Exactly solvable pieces for the mixed-spin (1, 1/2) Heisenberg model on the two-sublattice honeycomb lattice

Spins 1 (A sites) and 1/2 (B sites) sit on the infinite honeycomb lattice. Its 2D cell has two sites (A, B), and B(−1,0) is B shifted by (−1,0) cells. Each cell's three bonds are equivalent, with J = 1: A–B, A–B(−1,0), A–B(0,−1).
H = Σ J Sᵢ·Sⱼ counts each bond once, with ħ = 1. Bound the ground-state energy per site, e.

Decimal bounds are rounded outwards (lower ones down, upper ones up). Gaps and percentages come from the printed numbers.

Let c be the mean of ⟨S·S⟩ over the bonds. There are 3/2 bonds per site, so e = (3/2)c. An operator inequality on a small piece, averaged over its symmetry copies, constrains c in any state. Minimizing e under such constraints gives a lower bound. A piece's sites are numbered as listed, and a sum of spins shares its letter with its quantum number.

Single bonds allow −1 ≤ c ≤ 1/2 for spins 1/2 and 1, so e ≥ −3/2, with the optimum c = −1.

Stars.
(a) On the three-arm star {B, A, A(1,0), A(0,1)}, K = S₂+S₃+S₄ and T = S₁+K give S₁·K = (1/2)T(T+1) − (1/2)K(K+1) − 3/8, with minimum −2 at (K, T) = (3, 5/2) (next −3/2 at (2, 3/2), then −1 at (1, 1/2)). Its three bonds give 3c ≥ −2, which the last optimum's −3 violates.
By (a), e = (1/2)(3c) ≥ −1, now at c = −2/3.

Trial states give upper bounds.
Put B down and A up in every cell. Then 3 of 3 bonds are antiparallel, so c = −1/2 and e ≤ −3/4 = −0.75.
On each antiparallel bond, with i up and j down, now apply exp(−2iθ SˣᵢSʸⱼ), and write s = sin θ, u = cos θ. These gates commute, and a partner of spin S shortens a site's mean spin by u^(2S). Summing 2S over a site's partners gives m = 3 (A) and 6 (B). With g = uᵐ⁻¹, a gated bond's ⟨S·S⟩ is multiplied by gᵢgⱼ + s(gᵢ + gⱼ):
  c = −(1/2)u⁷ − (1/2)su² − (1/2)su⁵
At s = 0.24, c ≈ −0.622797 and e ≤ −0.9341.

Each row keeps the pieces above it, except in the last column. Gaps run from the exact fractions above to the −0.9341 of the gated state, relative to its magnitude.
pieces added | inequalities kept for these pieces (the strongest for each left side) | e ≥ | gap | e ≥ from these and single bonds
single bonds | 2 | −1.5000 | 61% | −1.5000
stars | 1 | −1.0000 | 7.1% | −1.0000

So −1.0000 ≤ e ≤ −0.9341.